Critical couplings of the tail 1/r³ + 4/r⁵ outside a hard core, from Birman–Schwinger traces

In the continuum in three dimensions, H = −∇² − g v(r) (ħ = 1, mass ½), with v(r) = 1/r³ + 4/r⁵ outside a hard core at r = 1, where the wavefunction vanishes. Bound states with ℓ = 0 appear at couplings g₁ < g₂ < …. Bound the first two from the sums Tₙ = Σⱼ gⱼ⁻ⁿ, then repeat for ℓ = 1 and for ℓ = 2.

Bounds are rounded outwards (lower ones down, upper ones up). Percentages come from the printed numbers.

At zero energy the decaying radial function is f/r, with f″ = −g v f and f(∞) = 1. It fits the core when the Jost function D(g) = f(1) vanishes. In f = Σ(−g)ⁿfₙ, with f₀ = 1, the step from v fₙ to fₙ₊₁ turns r^(−p) into r^(2−p)/((p − 2)(p − 1)). With D = Σ(−g)ⁿdₙ:

v f₀ = 1/r³ + 4/r⁵
f₁ = 1/(2r) + 1/(3r³)
d₁ = 1/2 + 1/3 = 5/6 ≈ 0.8333333
v f₁ = 1/(2r⁴) + 7/(3r⁶) + 4/(3r⁸)
f₂ = 1/(12r²) + 7/(60r⁴) + 2/(63r⁶)
d₂ = 1/12 + 7/60 + 2/63 = 73/315 ≈ 0.2317460
v f₂ = 1/(12r⁵) + 9/(20r⁷) + 157/(315r⁹) + 8/(63r¹¹)
f₃ = 1/(144r³) + 3/(200r⁵) + 157/(17640r⁷) + 4/(2835r⁹)
d₃ = 1/144 + 3/200 + 157/17640 + 4/2835 = 51209/1587600 ≈ 0.03225561
v f₃ = 1/(144r⁶) + 77/(1800r⁸) + 6077/(88200r¹⁰) + 1469/(39690r¹²) + 16/(2835r¹⁴)
f₄ = 1/(2880r⁴) + 11/(10800r⁶) + 6077/(6350400r⁸) + 1469/(4365900r¹⁰) + 4/(110565r¹²)
d₄ = 1/2880 + 11/10800 + 6077/6350400 + 1469/4365900 + 4/110565 ≈ 0.002695337
d₅ ≈ 0.0001502079, d₆ ≈ 5.980661×10⁻⁶

Decimals are shown rounded, and later steps use unrounded values. D is the determinant Π(1 − g/gⱼ) of a positive kernel, so T₁ = d₁, T₂ = d₁T₁ − 2d₂, and so on by Newton's identities:

T₂ = 25/36 − 146/315 = 97/420 ≈ 0.2309524
T₃ = 97/504 − 73/378 + 51209/529200 = 5651/58800 ≈ 0.09610544
T₄ = 5651/70560 − 7081/132300 + 51209/1905120 − 3671483/340540200 = 9685847/227026800 ≈ 0.04266389
T₅ ≈ 0.01923562, T₆ ≈ 0.008709232

Positivity means Tₙ^(−1/n) < g₁ < Tₙ₋₁/Tₙ. By Bonferroni's inequalities, the first zero of D cut off at order n is a lower bound for odd n and an upper one for even n. A validated node count gives 2.204895 < g₁ < 2.204896, and brackets give each printed bound's relative error, from the middle of that interval.

n | Tₙ^(−1/n) | Tₙ₋₁/Tₙ | zero at order n
1 | 1.20 (46%) | none | 1.20 (46%)
2 | 2.08 (5.7%) | 3.61 (64%) | none
3 | 2.183 (0.99%) | 2.41 (9.3%) | 2.00 (9.3%)
4 | 2.2003 (0.21%) | 2.253 (2.2%) | 2.250 (2.0%)
5 | 2.2038 (0.050%) | 2.218 (0.59%) | 2.2013 (0.16%)
6 | 2.20463 (0.012%) | 2.2087 (0.17%) | 2.20514 (0.011%)

Four traces also define a 2×2 Ritz problem, (T₁ − gT₂)(T₃ − gT₄) = (T₂ − gT₃)², or g² − 21.64654g + 43.34808 = 0. Its roots G₁ ≈ 2.2329 and G₂ ≈ 19.414 give g₁ ≤ 2.233, 1.7 times closer than T₃/T₄, and g₂ ≤ 19.5. Taking G₂⁻⁴ ≈ 7.04×10⁻⁶ out of T₄ raises that trace's bound from 2.200315 to g₁ ≥ 2.200405, which removes 2.0% of its error. Taking G₁⁻² ≈ 0.20057 out of T₂ gives g₂ ≥ 5.73, which is 23% below the node count's g₂ ≈ 7.4001.

For ℓ = 1, the divisor is (p − 2)(p + 1):
v f₀ = 1/r³ + 4/r⁵
f₁ = 1/(4r) + 2/(9r³)
d₁ = 1/4 + 2/9 = 17/36 ≈ 0.4722222
v f₁ = 1/(4r⁴) + 11/(9r⁶) + 8/(9r⁸)
f₂ = 1/(40r²) + 11/(252r⁴) + 4/(243r⁶)
d₂ = 1/40 + 11/252 + 4/243 = 5791/68040 ≈ 0.08511170
v f₂ = 1/(40r⁵) + 181/(1260r⁷) + 325/(1701r⁹) + 16/(243r¹¹)
f₃ = 1/(720r³) + 181/(50400r⁵) + 65/(23814r⁷) + 4/(6561r⁹)
d₃ = 1/720 + 181/50400 + 65/23814 + 4/6561 = 2139653/257191200 ≈ 0.008319309
d₄ ≈ 0.0005154673
T₂ = 289/1296 − 5791/34020 = 7181/136080 ≈ 0.05277043
T₃ = 122077/4898880 − 98447/2449440 + 2139653/85730400 = 1660711/171460800 ≈ 0.009685660
T₄ ≈ 0.004573784 − 0.004491381 + 0.003928562 − 0.002061869 ≈ 0.001949096
Then g² − 45.26222g + 197.8476 = 0, so 4.759 ≤ g₁ ≤ 4.91 and, from T₂, 9.4 ≤ g₂ ≤ 40.4.

For ℓ = 2, the divisor is (p − 2)(p + 3):
v f₀ = 1/r³ + 4/r⁵
f₁ = 1/(6r) + 1/(6r³)
d₁ = 1/6 + 1/6 = 1/3 ≈ 0.3333333
v f₁ = 1/(6r⁴) + 5/(6r⁶) + 2/(3r⁸)
f₂ = 1/(84r²) + 5/(216r⁴) + 1/(99r⁶)
d₂ = 1/84 + 5/216 + 1/99 = 751/16632 ≈ 0.04515392
v f₂ = 1/(84r⁵) + 107/(1512r⁷) + 61/(594r⁹) + 4/(99r¹¹)
f₃ = 1/(2016r³) + 107/(75600r⁵) + 61/(49896r⁷) + 2/(6237r⁹)
d₃ = 1/2016 + 107/75600 + 61/49896 + 2/6237 = 1567/453600 ≈ 0.003454586
d₄ = 23057/133660800
T₂ = 1/9 − 751/8316 = 173/8316 ≈ 0.02080327
T₃ = 173/24948 − 751/49896 + 1567/151200 = 3737/1663200 ≈ 0.002246873
T₄ = 3737/4989600 − 129923/138311712 + 1567/1360800 − 23057/33415200 ≈ 0.0002711218
Then g² − 73.72950g + 534.2897 = 0, so 7.793 ≤ g₁ ≤ 8.15 and, from T₃, 13.6 ≤ g₂ ≤ 65.6.

In these two cases node counts give g₁ ≈ 4.7825 and 7.8561, and g₂ ≈ 13.094 and 19.064, so g₂/g₁ goes from 3.36 to 2.74 and 2.43. Bargmann's 1/T₁ now falls short of g₁ by 56% and 62%, and T₂^(−1/2) by 9.0% and 12%. These intervals don't order the second ℓ = 0 level and the first ℓ = 2 level, which the node count puts at g ≈ 7.4001 and 7.8561.